# Selected configuration interaction with a rigorous bound on everything left out: 5 electrons in 5 orbitals of the radical F[CH]F

The radical CHF₂ (SMILES F[CH]F, with its heavy atoms numbered from the left). Bond lengths in Å: C–F3 1.33; C–H 1.08. We keep 5 electrons in 5 localized ROHF/def2-SVP orbitals of the doublet, and freeze the other 20. Filled in the mean field: 1 = σ(C–F3), 2 = σ(C–H). Half filled: 3 = sp(C). Empty: 4 = σ*(C–F3), 5 = σ*(C–H). The exchange integrals (pq|pq) listed below are rounded up, to keep the repulsion positive.

H = Σ h_pq E_pq + ½ Σ (pq|rs) (E_pq E_rs − δ_qr E_ps), where E_pq = a†_p↑ a_q↑ + a†_p↓ a_q↓. It is defined by these rounded integrals, in units of 5 millihartree, with h_pq = h_qp and (pq|rs) = (qp|rs) = (rs|pq). Any others are zero.
h11 = −682, h22 = −548, h33 = −452, h44 = −424, h55 = −358, h12 = −26, h13 = 1, h14 = −11, h15 = −1, h23 = −4, h24 = −13, h25 = −57, h34 = −3, h35 = 8, h45 = −10
(11|11) = 190, (11|22) = 77, (11|33) = 92, (11|44) = 145, (11|55) = 79, (22|22) = 145, (22|33) = 96, (22|44) = 91, (22|55) = 129, (33|33) = 122, (33|44) = 101, (33|55) = 93, (44|44) = 132, (44|55) = 91, (55|55) = 126
(12|12) = 2, (13|13) = 4, (14|14) = 36, (15|15) = 3, (23|23) = 10, (24|24) = 7, (25|25) = 30, (34|34) = 8, (35|35) = 7, (45|45) = 6
(11|12) = 2, (11|13) = −7, (11|14) = −28, (11|15) = −4, (11|24) = 10, (11|25) = 17, (11|34) = 9, (11|35) = −8, (11|45) = 4, (22|14) = 15, (22|15) = 4, (22|23) = −5, (22|24) = −3, (22|25) = 5, (22|34) = −6, (22|35) = 6, (22|45) = 2, (33|12) = 1, (33|13) = 5, (33|14) = 14, (33|15) = −2, (33|23) = 10, (33|24) = −1, (33|25) = 21, (33|34) = 2, (33|35) = −1, (33|45) = −4, (44|12) = 2, (44|13) = −3, (44|14) = −6, (44|15) = −2, (44|23) = 1, (44|24) = 5, (44|25) = 22, (44|34) = 3, (44|35) = −6, (44|45) = 1, (55|13) = 1, (55|14) = 14, (55|15) = 3, (55|23) = −6, (55|24) = −2, (55|25) = 2, (55|34) = −4, (55|35) = 4, (55|45) = 1
(12|14) = 2, (12|15) = 1, (12|24) = 2, (12|25) = 2, (12|35) = −1, (12|45) = 2, (13|14) = 6, (13|15) = −1, (13|23) = 2, (13|24) = −1, (13|34) = 2, (13|45) = −2, (14|15) = 2, (14|24) = −1, (14|25) = 6, (14|34) = −4, (14|35) = −1, (14|45) = −2, (15|23) = −1, (15|24) = 2, (15|25) = −1, (15|34) = −1, (15|35) = 1, (15|45) = 3, (23|24) = −2, (23|25) = 5, (23|34) = 2, (23|35) = 3, (23|45) = −3, (24|25) = 1, (24|34) = 1, (24|35) = −2, (24|45) = 4, (25|34) = −2, (25|35) = −6, (25|45) = −2, (34|35) = −1, (34|45) = −1

Proved bounds are rounded outwards, and the gaps between them come from the printed numbers. Means, estimates and other approximate numbers below are rounded one at a time, so a list of them can miss its exact total in the last digit, and one that shows as zero may just be small.

Let E be the lowest energy of 5 electrons with total spin 1/2. Diagonalizing H among a few configurations gives an upper bound, and second-order perturbation theory estimates what the others add. The aim is to turn that estimate into a lower bound, without using any matrix element between two of the others. Write n1 = E_11, T12 = E_12 + E_21 and so on.

## A cheap bound that depends only on the occupations

Let δn = n − (2, 2, 1, 0, 0), and let X_pq be δn_p for p = q and T_pq for p < q. Let W = ½ Σ (pq|rs) X_pq X_rs, summed over p ≤ q and r ≤ s. Then H − W is a one-electron operator, which is h plus the mean field's Hartree potential, less its Hartree energy and the self-interaction ½ Σ (pr|rq) E_pq:
H − W = −2001.5 − 173.5 δn1 − 105 δn2 − 29.5 δn3 + 54.5 δn4 + 65 δn5 − 22 T12 − 5.5 T13 − 9.5 T14 − 2.5 T15 − 4 T23 − 2 T24 + 0.5 T25 + 0.5 T34 − 4 T45
Completing the square on each T in W leaves a screened repulsion between the δn alone. Rounded, with its diagonal lowered until an exact Cholesky factorization shows that W − W′ is a sum of squares, it is
W′ = 58.5 δn1² + 55 δn2² + 47 δn3² + 51 δn4² + 50 δn5² + 94 δn1 δn2 + 86 δn1 δn3 + 105 δn1 δn4 + 95 δn1 δn5 + 92 δn2 δn3 + 91 δn2 δn4 + 101 δn2 δn5 + 87 δn3 δn4 + 91 δn3 δn5 + 93 δn4 δn5
Squaring a_p ± a_q and its adjoint shows that ±T_pq is at most n_p + n_q, at most 4 − n_p − n_q, and so at most 2. Bound each T in H − W by the first of these if the mean field puts fewer than two electrons in p and q, by the second if it puts more, and otherwise by 2. Then H ≥ M, where
M = −2040.5 − 146 δn1 − 79 δn2 − 20.5 δn3 + 50 δn4 + 61 δn5 + W′

From here on, write the occupations in a row, and measure energies from that of the mean-field determinant 22100, which is −1911. M is −129.5 there, so it is a poor bound by itself. But it is positive for most occupations, and only four of the 51 ways to occupy the orbitals with this spin have M ≤ 0:
22100: −129.5, 22010: −48, 22001: −42, 21200: −61

## Completing the square on the coupling

Let P project on some chosen occupations, with all their spin couplings, and Q on the rest. Take an energy L below the M of all the rest, and let D = Q (M − L) Q and C = Q H P. Then
H − L = (D + C)† D⁻¹ (D + C) + Q (H − M) Q + [P (H − L) P − C† D⁻¹ C].
The first two terms are nonnegative, so E ≥ L whenever the small matrix in brackets is. That matrix is second-order perturbation theory, with M in its denominators in place of the true energies. In each round below, the matrix in brackets was checked to be positive in exact arithmetic, and the upper bound, which is the lowest eigenvalue of PHP rounded up, was checked too. We stop if the two bounds differ by less than 1 millihartree plus 12% of the upper bound's size. Start with P as the occupations just listed.

## Round 1

P has four states. The upper bound is −0.02, and the highest L that works is −12.41. The lowest eigenvector x of the matrix in brackets has its main weights of about 1.00 on 22100.
For the main occupations outside P, the table shows the length v of the part of Hx that has them, the mean energy H̄ of that part, and how much it lowers the energy of x in perturbation theory and in the bound. The table has up to ten of them, those for which its last column is largest.

| occupations | v | H̄ | M | v²/(H̄ − L) | v²/(M − L) |
| --- | --- | --- | --- | --- | --- |
| 21110 | 2.38 | 189.2 | 14.5 | 0.03 | 0.21 |
| 21101 | 4.61 | 162.5 | 14.5 | 0.12 | 0.79 |
| 21002 | 5.67 | 289.0 | 102 | 0.11 | 0.28 |
| 20201 | 4.80 | 291.0 | 91 | 0.08 | 0.22 |
| 20120 | 6.94 | 451.0 | 188.5 | 0.10 | 0.24 |
| 20102 | 30.33 | 364.0 | 166.5 | 2.44 | 5.14 |
| 12110 | 3.86 | 254.3 | 71 | 0.06 | 0.18 |
| 11111 | 10.60 | 470.3 | 216 | 0.23 | 0.49 |
| 02210 | 6.11 | 487.0 | 229 | 0.07 | 0.15 |
| 02120 | 36.03 | 518.0 | 280.5 | 2.45 | 4.43 |

Summed over everything outside P, with unrounded values, the energy of x is lowered by about 5.86 in perturbation theory and by 12.61 in the bound.
In the table, the difference is largest for 21101, 20102 and 02120, so move those into P.

## Round 2

P has eight states. The upper bound is −5.05, and the highest L that works is −7.58. The lowest eigenvector x of the matrix in brackets has its main weights of about 0.99 on 22100.

| occupations | v | H̄ | M | v²/(H̄ − L) | v²/(M − L) |
| --- | --- | --- | --- | --- | --- |
| 21110 | 2.73 | 188.3 | 14.5 | 0.04 | 0.34 |
| 21011 | 3.02 | 264.6 | 99 | 0.03 | 0.09 |
| 21002 | 6.85 | 289.0 | 102 | 0.16 | 0.43 |
| 20201 | 5.51 | 291.0 | 91 | 0.10 | 0.31 |
| 20120 | 6.25 | 451.0 | 188.5 | 0.09 | 0.20 |
| 12110 | 2.78 | 221.3 | 71 | 0.03 | 0.10 |
| 12020 | 3.95 | 318.0 | 148.5 | 0.05 | 0.10 |
| 11111 | 9.31 | 460.9 | 216 | 0.19 | 0.39 |
| 11102 | 4.16 | 460.5 | 233 | 0.04 | 0.07 |
| 02210 | 6.56 | 487.0 | 229 | 0.09 | 0.18 |

Summed over everything outside P, with unrounded values, the energy of x is lowered by about 0.97 in perturbation theory and by 2.56 in the bound.
In the table, the difference is largest for 21110, 21002, 20201, 20120, 12110, 11111 and 02210, so move those into P.

## Round 3

P has 21 states. The upper bound is −5.73, and the highest L that works is −6.50. The lowest eigenvector x of the matrix in brackets has its main weights of about 0.98 on 22100.

Summed over everything outside P, with unrounded values, the energy of x is lowered by about 0.33 in perturbation theory and by 0.96 in the bound.
The two bounds are now close, so stop here.

## Result

So −1917.50 ≤ E ≤ −1916.73 is proved for this Hamiltonian. The window is 0.77 wide (about 3.9 millihartree), against the 5.73 by which the upper bound lies below the mean-field determinant. Diagonalizing in floating point gives E ≈ −1917.02, which isn't part of the proof.

# The same method for 5 electrons in 5 orbitals of the radical F[CH]F with its C–H bond stretched to 1.65 Å

The radical CHF₂ (SMILES F[CH]F, with its heavy atoms numbered from the left), with its C–H bond stretched from 1.08 to 1.65 Å. Bond lengths in Å: C–F3 1.33. We keep 5 electrons in 5 localized ROHF/def2-SVP orbitals of the doublet, and freeze the other 20. Filled in the mean field: 1 = σ(C–F3), 2 = σ(C–H). Half filled: 3 = sp(C). Empty: 4 = σ*(C–F3), 5 = σ*(C–H). The exchange integrals (pq|pq) listed below are rounded up, to keep the repulsion positive.

H = Σ h_pq E_pq + ½ Σ (pq|rs) (E_pq E_rs − δ_qr E_ps), where E_pq = a†_p↑ a_q↑ + a†_p↓ a_q↓. It is defined by these rounded integrals, in millihartree, with h_pq = h_qp and (pq|rs) = (qp|rs) = (rs|pq). Any others are zero.
h11 = −3326, h22 = −2262, h33 = −2115, h44 = −2005, h55 = −1851, h12 = −151, h13 = 16, h14 = −32, h15 = 24, h23 = −141, h24 = −55, h25 = −322, h34 = −36, h35 = 101, h45 = −54
(11|11) = 947, (11|22) = 348, (11|33) = 443, (11|44) = 722, (11|55) = 379, (22|22) = 562, (22|33) = 430, (22|44) = 399, (22|55) = 523, (33|33) = 584, (33|44) = 487, (33|55) = 422, (44|44) = 659, (44|55) = 420, (55|55) = 538
(12|12) = 8, (13|13) = 18, (14|14) = 176, (15|15) = 14, (23|23) = 58, (24|24) = 27, (25|25) = 142, (34|34) = 36, (35|35) = 49, (45|45) = 27
(11|12) = 18, (11|13) = −46, (11|14) = −136, (11|15) = −38, (11|23) = 30, (11|24) = 47, (11|25) = 94, (11|34) = 54, (11|35) = −60, (11|45) = 35, (22|12) = 3, (22|13) = 6, (22|14) = 58, (22|15) = 21, (22|23) = −2, (22|24) = −13, (22|25) = 42, (22|34) = −26, (22|35) = 32, (22|45) = −2, (33|12) = 13, (33|13) = 22, (33|14) = 64, (33|15) = −11, (33|23) = 85, (33|24) = −12, (33|25) = 88, (33|34) = 2, (33|35) = −41, (33|45) = −22, (44|12) = 17, (44|13) = −22, (44|14) = −26, (44|15) = −22, (44|23) = 43, (44|24) = 21, (44|25) = 118, (44|34) = 20, (44|35) = −58, (44|45) = 13, (55|12) = 4, (55|13) = 4, (55|14) = 56, (55|15) = 18, (55|23) = −19, (55|24) = −3, (55|25) = 27, (55|34) = −19, (55|35) = 19, (55|45) = 1
(12|13) = 1, (12|14) = 13, (12|15) = 4, (12|23) = 5, (12|24) = 10, (12|25) = 16, (12|34) = 2, (12|35) = −8, (12|45) = 8, (13|14) = 31, (13|15) = −1, (13|23) = 8, (13|24) = −3, (13|25) = −6, (13|34) = 7, (13|35) = 1, (13|45) = −10, (14|15) = 18, (14|23) = 11, (14|24) = −7, (14|25) = 29, (14|34) = −22, (14|35) = −10, (14|45) = −17, (15|23) = −10, (15|24) = 5, (15|25) = −5, (15|34) = −10, (15|35) = 9, (15|45) = 9, (23|24) = −11, (23|25) = 44, (23|34) = 2, (23|35) = −13, (23|45) = −13, (24|34) = 12, (24|35) = −8, (24|45) = 21, (25|34) = −11, (25|35) = −50, (25|45) = 2, (34|35) = −7, (34|45) = −2, (35|45) = −1

Let E be the lowest energy of 5 electrons with total spin 1/2.

## A cheap bound that depends only on the occupations

Let δn = n − (2, 2, 1, 0, 0), and let X_pq be δn_p for p = q and T_pq for p < q. Let W = ½ Σ (pq|rs) X_pq X_rs, summed over p ≤ q and r ≤ s. Then H − W is a one-electron operator, which is h plus the mean field's Hartree potential, less its Hartree energy and the self-interaction ½ Σ (pr|rq) E_pq:
H − W = −9175.5 − 874.5 δn1 − 410.5 δn2 − 157.5 δn3 + 261.5 δn4 − 10 δn5 − 104.5 T12 − 26 T13 − 56 T14 − 11 T15 − 23 T23 − 11.5 T24 − 2.5 T25 + 1.5 T34 − 5.5 T35 − 22.5 T45
Completing the square on each T in W leaves a screened repulsion between the δn alone. Rounded, with its diagonal lowered until an exact Cholesky factorization shows that W − W′ is a sum of squares, it is
W′ = 261 δn1² + 225 δn2² + 216 δn3² + 238 δn4² + 234 δn5² + 435 δn1 δn2 + 432 δn1 δn3 + 479 δn1 δn4 + 443 δn1 δn5 + 427 δn2 δn3 + 422 δn2 δn4 + 442 δn2 δn5 + 421 δn3 δn4 + 439 δn3 δn5 + 439 δn4 δn5
Squaring a_p ± a_q and its adjoint shows that ±T_pq is at most n_p + n_q, at most 4 − n_p − n_q, and so at most 2. Bound each T in H − W by the first of these if the mean field puts fewer than two electrons in p and q, by the second if it puts more, and otherwise by 2. Then H ≥ M, where
M = −9393.5 − 744 δn1 − 283 δn2 − 115.5 δn3 + 237.5 δn4 − 38 δn5 + W′

From here on, write the occupations in a row, and measure energies from that of the mean-field determinant 22100, which is −8736. M is −657.5 there, so it is a poor bound by itself. But it is positive for most occupations, and only ten of the 51 ways to occupy the orbitals with this spin have M ≤ 0:
22100: −657.5, 22010: −271.5, 22001: −569, 21200: −476, 21110: −96, 21101: −395.5, 21011: −4.5, 21002: −293, 20201: −194, 20102: −99.5

## Completing the square on the coupling

In each round below, the matrix in brackets was checked to be positive in exact arithmetic, and the upper bound, which is the lowest eigenvalue of PHP rounded up, was checked too. Start with P as the occupations just listed.

## Round 1

P has 13 states. The upper bound is −30.7, and the highest L that works is −64.8. The lowest eigenvector x of the matrix in brackets has its main weights of about 0.96 on 22100 and 0.03 on 20102.

| occupations | v | H̄ | M | v²/(H̄ − L) | v²/(M − L) |
| --- | --- | --- | --- | --- | --- |
| 21020 | 13.6 | 1413 | 350 | 0.1 | 0.4 |
| 20120 | 22.2 | 1907 | 547.5 | 0.2 | 0.8 |
| 12020 | 21.2 | 1595 | 738 | 0.3 | 0.6 |
| 12002 | 19.1 | 1524 | 207 | 0.2 | 1.3 |
| 11201 | 21.3 | 1253 | 282 | 0.3 | 1.3 |
| 11111 | 44.4 | 1899 | 615 | 1.0 | 2.9 |
| 11102 | 31.4 | 1505 | 380.5 | 0.6 | 2.2 |
| 02210 | 30.7 | 2436 | 1049.5 | 0.4 | 0.8 |
| 02120 | 172.2 | 2590 | 1385.5 | 11.2 | 20.4 |
| 02111 | 24.9 | 2593 | 1141 | 0.2 | 0.5 |

Summed over everything outside P, with unrounded values, the energy of x is lowered by about 15.6 in perturbation theory and by 34.3 in the bound.
In the table, the difference is largest for 11111 and 02120, so move those into P.

## Round 2

P has 19 states. The upper bound is −43.0, and the highest L that works is −55.3. The lowest eigenvector x of the matrix in brackets has its main weights of about 0.95 on 22100 and 0.03 on 20102.

| occupations | v | H̄ | M | v²/(H̄ − L) | v²/(M − L) |
| --- | --- | --- | --- | --- | --- |
| 20120 | 21.8 | 1907 | 547.5 | 0.2 | 0.8 |
| 12110 | 16.0 | 1273 | 344 | 0.2 | 0.6 |
| 12101 | 9.6 | 1131 | 100.5 | 0.1 | 0.6 |
| 12020 | 21.8 | 1595 | 738 | 0.3 | 0.6 |
| 12002 | 19.4 | 1524 | 207 | 0.2 | 1.4 |
| 11201 | 22.5 | 1256 | 282 | 0.4 | 1.5 |
| 11102 | 31.3 | 1505 | 380.5 | 0.6 | 2.2 |
| 02210 | 34.2 | 2436 | 1049.5 | 0.5 | 1.1 |
| 02111 | 29.0 | 2593 | 1141 | 0.3 | 0.7 |
| 00122 | 41.2 | 3465 | 1979.5 | 0.5 | 0.8 |

Summed over everything outside P, with unrounded values, the energy of x is lowered by about 4.3 in perturbation theory and by 13.1 in the bound.
In the table, the difference is largest for 20120, 12110, 12101, 12002, 11201, 11102, 02210, 02111 and 00122, so move those into P.

## Round 3

P has 33 states. The upper bound is −45.8, and the highest L that works is −53.5. The lowest eigenvector x of the matrix in brackets has its main weights of about 0.80 on 22100, 0.13 on 21200 and 0.03 on 20102.

| occupations | v | H̄ | M | v²/(H̄ − L) | v²/(M − L) |
| --- | --- | --- | --- | --- | --- |
| 20210 | 10.5 | 1322 | 107.5 | 0.1 | 0.7 |
| 20111 | 11.4 | 1250 | 191 | 0.1 | 0.5 |
| 12200 | 68.4 | 962 | 16 | 4.6 | 67.3 |
| 12020 | 18.2 | 1595 | 738 | 0.2 | 0.4 |
| 11210 | 13.3 | 1447 | 527.5 | 0.1 | 0.3 |
| 11120 | 16.2 | 1912 | 915.5 | 0.1 | 0.3 |
| 02102 | 19.9 | 2900 | 962.5 | 0.1 | 0.4 |
| 01220 | 71.9 | 2926 | 1571 | 1.7 | 3.2 |
| 01112 | 24.6 | 3041 | 1430 | 0.2 | 0.4 |
| 01022 | 22.8 | 3260 | 1782 | 0.2 | 0.3 |

Summed over everything outside P, with unrounded values, the energy of x is lowered by about 8.1 in perturbation theory and by 75.2 in the bound.
In the table, the difference is largest for 12200, so move that into P.

## Round 4

P has 34 states. The upper bound is −45.8, and the highest L that works is −49.4. The lowest eigenvector x of the matrix in brackets has its main weights of about 0.95 on 22100 and 0.03 on 20102.

Summed over everything outside P, with unrounded values, the energy of x is lowered by about 1.4 in perturbation theory and by 3.8 in the bound.
The two bounds are now close, so stop here.

## Result

So −8785.4 ≤ E ≤ −8781.8 is proved for this Hamiltonian. The window is 3.6 millihartree wide, against the 45.8 by which the upper bound lies below the mean-field determinant. Diagonalizing in floating point gives E ≈ −8783.2, which isn't part of the proof.

# The same method for 5 electrons in 5 orbitals of the radical F[CH]F with its C–H bond stretched to 2.35 Å

The radical CHF₂ (SMILES F[CH]F, with its heavy atoms numbered from the left), with its C–H bond stretched from 1.08 to 2.35 Å. Bond lengths in Å: C–F3 1.33. We keep 5 electrons in 5 localized ROHF/def2-SVP orbitals of the doublet, and freeze the other 20. Filled in the mean field: 1 = σ(C–F3), 2 = sp(C). Half filled: 3 = s(H). Empty: 4 = σ*(C–F3), 5 = p(C). The exchange integrals (pq|pq) listed below are rounded up, to keep the repulsion positive.

H = Σ h_pq E_pq + ½ Σ (pq|rs) (E_pq E_rs − δ_qr E_ps), where E_pq = a†_p↑ a_q↑ + a†_p↓ a_q↓. It is defined by these rounded integrals, in millihartree, with h_pq = h_qp and (pq|rs) = (qp|rs) = (rs|pq). Any others are zero.
h11 = −3269, h22 = −2316, h33 = −1375, h44 = −1932, h55 = −2074, h12 = −156, h13 = −13, h14 = −15, h23 = 80, h24 = −81, h25 = −41, h34 = 25, h35 = −82, h45 = −7
(11|11) = 967, (11|22) = 413, (11|33) = 191, (11|44) = 722, (11|55) = 490, (22|22) = 661, (22|33) = 270, (22|44) = 491, (22|55) = 541, (33|33) = 612, (33|44) = 208, (33|55) = 231, (44|44) = 657, (44|55) = 530, (55|55) = 583
(12|12) = 10, (13|13) = 2, (14|14) = 177, (15|15) = 15, (23|23) = 19, (24|24) = 48, (25|25) = 84, (34|34) = 3, (35|35) = 10, (45|45) = 36
(11|12) = 7, (11|13) = 18, (11|14) = −149, (11|15) = −2, (11|23) = −35, (11|24) = 69, (11|25) = 5, (11|34) = −19, (11|35) = 23, (11|45) = 2, (22|12) = 4, (22|13) = 1, (22|14) = 82, (22|23) = −58, (22|24) = −31, (22|25) = 9, (22|34) = 4, (22|35) = 23, (22|45) = −1, (33|12) = −2, (33|13) = −9, (33|14) = 16, (33|15) = 3, (33|23) = 47, (33|24) = −9, (33|25) = 18, (33|34) = 8, (33|35) = −45, (33|45) = 3, (44|12) = 8, (44|13) = 11, (44|14) = −25, (44|15) = −1, (44|23) = −45, (44|24) = 30, (44|25) = 6, (44|34) = −9, (44|35) = 25, (55|12) = 11, (55|13) = 3, (55|14) = 66, (55|23) = −48, (55|24) = 4, (55|25) = 10, (55|34) = −2, (55|35) = 27
(12|13) = −2, (12|14) = 17, (12|23) = −1, (12|24) = 16, (12|34) = −2, (12|35) = 1, (13|14) = −8, (13|15) = 1, (13|23) = −2, (13|24) = −1, (13|35) = 1, (14|15) = 1, (14|23) = −11, (14|24) = −15, (14|25) = 1, (14|34) = 7, (14|35) = 2, (14|45) = −1, (15|23) = 2, (15|25) = 14, (15|34) = 1, (15|35) = −2, (15|45) = 16, (23|24) = 3, (23|25) = 11, (23|35) = −10, (23|45) = 3, (24|34) = −8, (24|35) = 1, (24|45) = 1, (25|34) = 1, (25|35) = −13, (25|45) = 24, (34|35) = −1, (34|45) = 2, (35|45) = −4

Let E be the lowest energy of 5 electrons with total spin 1/2.

## A cheap bound that depends only on the occupations

Let δn = n − (2, 2, 1, 0, 0), and let X_pq be δn_p for p = q and T_pq for p < q. Let W = ½ Σ (pq|rs) X_pq X_rs, summed over p ≤ q and r ≤ s. Then H − W is a one-electron operator, which is h plus the mean field's Hartree potential, less its Hartree energy and the self-interaction ½ Σ (pr|rq) E_pq:
H − W = −8725 − 903.5 δn1 − 309 δn2 − 164 δn3 + 241.5 δn4 − 145 δn5 − 140 T12 + 9.5 T13 − 62 T14 − 42 T23 − 34 T24 + 8 T34 − 33 T35 − 2 T45
Completing the square on each T in W leaves a screened repulsion between the δn alone. Rounded, with its diagonal lowered until an exact Cholesky factorization shows that W − W′ is a sum of squares, it is
W′ = 291.5 δn1² + 212.5 δn2² + 183.5 δn3² + 238 δn4² + 211 δn5² + 382 δn1 δn2 + 370 δn1 δn3 + 499 δn1 δn4 + 404 δn1 δn5 + 384 δn2 δn3 + 376 δn2 δn4 + 372 δn2 δn5 + 368 δn3 δn4 + 376 δn3 δn5 + 398 δn4 δn5
Squaring a_p ± a_q and its adjoint shows that ±T_pq is at most n_p + n_q, at most 4 − n_p − n_q, and so at most 2. Bound each T in H − W by the first of these if the mean field puts fewer than two electrons in p and q, by the second if it puts more, and otherwise by 2. Then H ≥ M, where
M = −9009.5 − 754 δn1 − 127 δn2 − 153.5 δn3 + 231.5 δn4 − 180 δn5 + W′

From here on, write the occupations in a row, and measure energies from that of the mean-field determinant 22100, which is −8384. M is −625.5 there, so it is a poor bound by itself. But it is positive for most occupations, and only 13 of the 51 ways to occupy the orbitals with this spin have M ≤ 0:
22100: −625.5, 22010: −187, 22001: −633.5, 21200: −640, 21110: −192.5, 21101: −627, 21011: −158.5, 21002: −577, 20210: −174, 20201: −596.5, 20111: −119, 20102: −525.5, 20012: −27

## Completing the square on the coupling

In each round below, the matrix in brackets was checked to be positive in exact arithmetic, and the upper bound, which is the lowest eigenvalue of PHP rounded up, was checked too. Start with P as the occupations just listed.

## Round 1

P has 17 states. The upper bound is −13.1, and the highest L that works is −69.6. The lowest eigenvector x of the matrix in brackets has its main weights of about 0.14 on 22100, 0.08 on 22001, 0.05 on 21200 and 0.73 on 21101.

| occupations | v | H̄ | M | v²/(H̄ − L) | v²/(M − L) |
| --- | --- | --- | --- | --- | --- |
| 20120 | 14.6 | 1558 | 389.5 | 0.1 | 0.5 |
| 12200 | 30.4 | 1244 | 80 | 0.7 | 6.2 |
| 12101 | 118.1 | 933 | 47 | 13.9 | 119.6 |
| 11210 | 22.2 | 1768 | 380 | 0.3 | 1.1 |
| 11111 | 44.0 | 1326 | 389 | 1.4 | 4.2 |
| 10211 | 12.9 | 2110 | 423.5 | 0.1 | 0.3 |
| 02120 | 66.1 | 2633 | 1467.5 | 1.6 | 2.8 |
| 02021 | 50.7 | 3022 | 1451.5 | 0.8 | 1.7 |
| 01220 | 38.0 | 3004 | 1461 | 0.5 | 0.9 |
| 01121 | 151.6 | 2756 | 1466 | 8.1 | 15.0 |

Summed over everything outside P, with unrounded values, the energy of x is lowered by about 27.9 in perturbation theory and by 153.6 in the bound.
In the table, the difference is largest for 12101, so move that into P.

## Round 2

P has 19 states. The upper bound is −13.4, and the highest L that works is −41.8. The lowest eigenvector x of the matrix in brackets has its main weights of about 0.95 on 22100 and 0.03 on 20102.

| occupations | v | H̄ | M | v²/(H̄ − L) | v²/(M − L) |
| --- | --- | --- | --- | --- | --- |
| 20120 | 41.7 | 1558 | 389.5 | 1.1 | 4.0 |
| 12200 | 7.4 | 1244 | 80 | 0.0 | 0.4 |
| 12002 | 4.3 | 1356 | 51 | 0.0 | 0.2 |
| 11210 | 18.4 | 1795 | 380 | 0.2 | 0.8 |
| 11201 | 8.4 | 1360 | 48.5 | 0.1 | 0.8 |
| 11120 | 22.7 | 1705 | 806.5 | 0.3 | 0.6 |
| 11102 | 16.2 | 1148 | 73.5 | 0.2 | 2.3 |
| 02120 | 171.8 | 2633 | 1467.5 | 11.0 | 19.6 |
| 01121 | 20.8 | 2756 | 1466 | 0.2 | 0.3 |
| 00122 | 30.7 | 3150 | 1567.5 | 0.3 | 0.6 |

Summed over everything outside P, with unrounded values, the energy of x is lowered by about 13.7 in perturbation theory and by 30.5 in the bound.
In the table, the difference is largest for 20120, 11102 and 02120, so move those into P.

## Round 3

P has 23 states. The upper bound is −25.9, and the highest L that works is −31.5. The lowest eigenvector x of the matrix in brackets has its main weights of about 0.94 on 22100, 0.02 on 21101 and 0.02 on 20102.

| occupations | v | H̄ | M | v²/(H̄ − L) | v²/(M − L) |
| --- | --- | --- | --- | --- | --- |
| 12200 | 7.3 | 1244 | 80 | 0.0 | 0.5 |
| 12110 | 9.9 | 1402 | 390.5 | 0.1 | 0.2 |
| 12002 | 8.6 | 1356 | 51 | 0.1 | 0.9 |
| 11210 | 18.1 | 1790 | 380 | 0.2 | 0.8 |
| 11201 | 16.3 | 1357 | 48.5 | 0.2 | 3.3 |
| 11120 | 38.1 | 1704 | 806.5 | 0.8 | 1.7 |
| 10211 | 10.1 | 2099 | 423.5 | 0.0 | 0.2 |
| 02102 | 16.1 | 2442 | 916.5 | 0.1 | 0.3 |
| 01121 | 22.9 | 2756 | 1466 | 0.2 | 0.4 |
| 00122 | 31.9 | 3150 | 1567.5 | 0.3 | 0.6 |

Summed over everything outside P, with unrounded values, the energy of x is lowered by about 2.4 in perturbation theory and by 9.9 in the bound.
In the table, the difference is largest for 12002, 11201 and 11120, so move those into P.

## Round 4

P has 28 states. The upper bound is −26.8, and the highest L that works is −29.8. The lowest eigenvector x of the matrix in brackets has its main weights of about 0.94 on 22100, 0.02 on 21101 and 0.02 on 20102.

Summed over everything outside P, with unrounded values, the energy of x is lowered by about 1.4 in perturbation theory and by 4.8 in the bound.
The two bounds are now close, so stop here.

## Result

So −8413.8 ≤ E ≤ −8410.8 is proved for this Hamiltonian. The window is 3.0 millihartree wide, against the 26.8 by which the upper bound lies below the mean-field determinant. Diagonalizing in floating point gives E ≈ −8411.8, which isn't part of the proof.